First hole band in a continuum model of twisted bilayer WSe₂ at 3.7°, with a 40 meV bias

Take a moiré period of 5.1 nm and a mass of 0.43 mₑ, rounded so that a wave p = (h, j), in reciprocal vectors 60° apart, costs 179|p|² = 179(h² + hj + j²) meV. Summing over g = (1, 0), (−1, 1), (0, −1), and with illustrative couplings, one valley's holes see −42 Σ cos(g·r + 145°) + 20 in layer 1 and −42 Σ cos(g·r − 145°) − 20 in layer 2. Tunnelling out of layer 2 multiplies by −18 Σ exp(iq·r), over q = (−1/3, −1/3), (2/3, −1/3), (−1/3, 2/3). Bloch vector k has p = k + G + K in layer 1 and k + G − K in layer 2, with K = (1/3, 1/3). G is any reciprocal vector. With bands E₁(k) ≤ E₂(k) ≤ …, bound the first one's width W and the gap Δ = min E₂ − max E₁, and test whether the band is topological.

Bounds not marked as approximate are rounded outwards (lower ones down, upper ones up), scaled squared distances up and margins down. Percentages and bounds on W and Δ come from the printed numbers.

The potential is at least −134.2 and the tunnelling at most 54 in norm, so H ≥ 179|p|² − 188.2. Using that on the waves beyond a cutoff, in the Schur complement, gives a lower matrix to set against Ritz's. At Γ and ±K, combine each wave with its turns by 120°, which takes (1, 0) to (−1, 1), and by 240°, weighted by 1, ωᵐ and ω²ᵐ, with ω = exp(2πi/3). H conserves this rotation index m, and the waves with |p|² ≤ 1/3 give these small matrices:

k | m | layer: diagonal entry | size of coupling | lowest level ≤ | with more waves
Γ | 0 | 1: 179/3 + 20 − 42 cos 145° ≈ 114.07; 2: 179/3 − 20 − 42 cos 145° ≈ 74.07 | 36 | 52.9 | [47.5, 47.6]
Γ | 1 | 1: 179/3 + 20 − 42 cos 265° ≈ 83.33; 2: 179/3 − 20 − 42 cos 265° ≈ 43.33 | 18 | 36.5 | [31.8, 31.9]
Γ | 2 | 1: 179/3 + 20 − 42 cos 25° ≈ 41.60; 2: 179/3 − 20 − 42 cos 25° ≈ 1.60 | 18 | −5.3 | [−12.1, −12.0]
K | 0 | 1: 179/3 + 20 − 42 cos 145° ≈ 114.07; 2: −20 | 18√3 | −26.8 | [−40.0, −39.9]
K | 1 | 1: 179/3 + 20 − 42 cos 25° ≈ 41.602 | – | 41.7 | [28.9, 29.0]
K | 2 | 1: 179/3 + 20 − 42 cos 265° ≈ 83.33 | – | 83.4 | [72.4, 72.5]
−K | 0 | 1: 20; 2: 179/3 − 20 − 42 cos 145° ≈ 74.07 | 18√3 | 5.8 | [−5.0, −4.9]
−K | 1 | 2: 179/3 − 20 − 42 cos 25° ≈ 1.602 | – | 1.7 | [−9.9, −9.8]
−K | 2 | 2: 179/3 − 20 − 42 cos 265° ≈ 43.33 | – | 43.4 | [36.6, 36.7]

In the whole zone |k| ≤ 1/√3, and one lower matrix serves for all levels below 33 if the omitted waves lie higher:

waves | omitted waves at least | upper − lower for E₁ and E₂ at the corners
24 | 179(√(13/3) − 1/√3)² − 188.2 ≈ 217 | up to about 1.9
42 | 179(√(19/3) − 1/√3)² − 188.2 ≈ 485 | up to about 0.045
72 | 179(√(31/3) − 1/√3)² − 188.2 ≈ 1057 | up to about 0.00011

The rotations and a mirror with complex conjugation leave 1/6 of the zone, a triangle with corners Γ = (0, 0), K′ = (2/3, −1/3) and K = (1/3, 1/3) (K′ is equivalent to −K). Cut it into cells, and let μ ≤ E₁ be the lower matrix's least eigenvalue. For any point c, μ − 179|k − c|² is concave in k, so its least value at the corners bounds the whole cell. With rounded entries, four triangles give E₁ ≥ −42.7:

corners | μ there | c | 179 × squared distance to c | least difference
Γ, (1/3, −1/6), (1/6, 1/6) | −12.1, −16.1, −28.5 | (0.18, 0.14) | 13.9, 12.7, 0.1 | −28.8
(1/6, 1/6), (1/3, −1/6), K | −28.5, −16.1, −40.0 | (0.33, 0.22) | 6.9, 26.6, 2.4 | −42.7
(1/3, −1/6), (1/2, 0), K | −16.1, −28.5, −40.0 | (0.33, 0.22) | 26.6, 7.2, 2.4 | −42.7
(1/3, −1/6), K′, (1/2, 0) | −16.1, −9.9, −28.5 | (0.49, −0.01) | 13.2, 14.1, 0.1 | −29.3

From above, freeze each cell's lowest state at its centre. Its energy is convex in k, so the corners prove E₁ ≤ −2.4:

corners | frozen state's energy there
Γ, (1/3, −1/6), (1/6, 1/6) | −3.7, −11.0, −21.4
(1/6, 1/6), (1/3, −1/6), K | −27.9, −3.3, −36.4
(1/3, −1/6), (1/2, 0), K | −3.4, −28.0, −36.3
(1/3, −1/6), K′, (1/2, 0) | −10.7, −2.4, −22.2

E₂ is bounded from below like E₁, after adding to the lower matrix a large multiple of the projector on the centre's lowest state, which has rank one. Conversely, E₁ ≤ −39.9182 at K, E₁ ≥ −9.8536 at K′ and E₂ ≤ −4.9694 at −K, so Δ ≤ 4.8842 and W ≥ 30.0646. The slack is the distance to that, as a share of it. Now bisect the worst cell repeatedly, each half keeping its parent's bound if that is better. Here the corner values and distances aren't rounded.

triangles, at most | min E₁ ≥ | max E₁ ≤ | min E₂ ≥ | W ≤ | slack | time
4 | −42.4 | −2.4 | −5.8 | 40.0 | 33% | 0.1 s
16 | −39.93 | −8.92 | −4.98 | 31.01 | 3.1% | 0.6 s
64 | −39.9244 | −9.8534 | −4.9706 | 30.0710 | 0.021% | 1.0 s

So 30.0646 ≤ W ≤ 30.0710 and 4.8828 ≤ Δ ≤ 4.8842 meV. The band is isolated, with Δ/W ≥ 0.16, and has m = 2, 0 and 1 at Γ, K and −K. Up to sign, their sum is the Chern number modulo 3, so that is a multiple of 3, perhaps zero.

As the bias (half of which is added to layer 1, and half taken from the last layer) varies from its 40 meV, these are the lowest state's m and the least margin by which it lies below the next:

bias | Γ | K | −K
0 | 2, by 23 | 0, by 31 | 0, by 31
5 | 2, by 23 | 0, by 35 | 0, by 26
15 | 2, by 27 | 0, by 45 | 0, by 17
40 | 2, by 43 | 0, by 68 | 1, by 4.8
80 | 2, by 45 | 0, by 106 | 1, by 35

So bands 1 and 2 touch at −K between 15 and 40.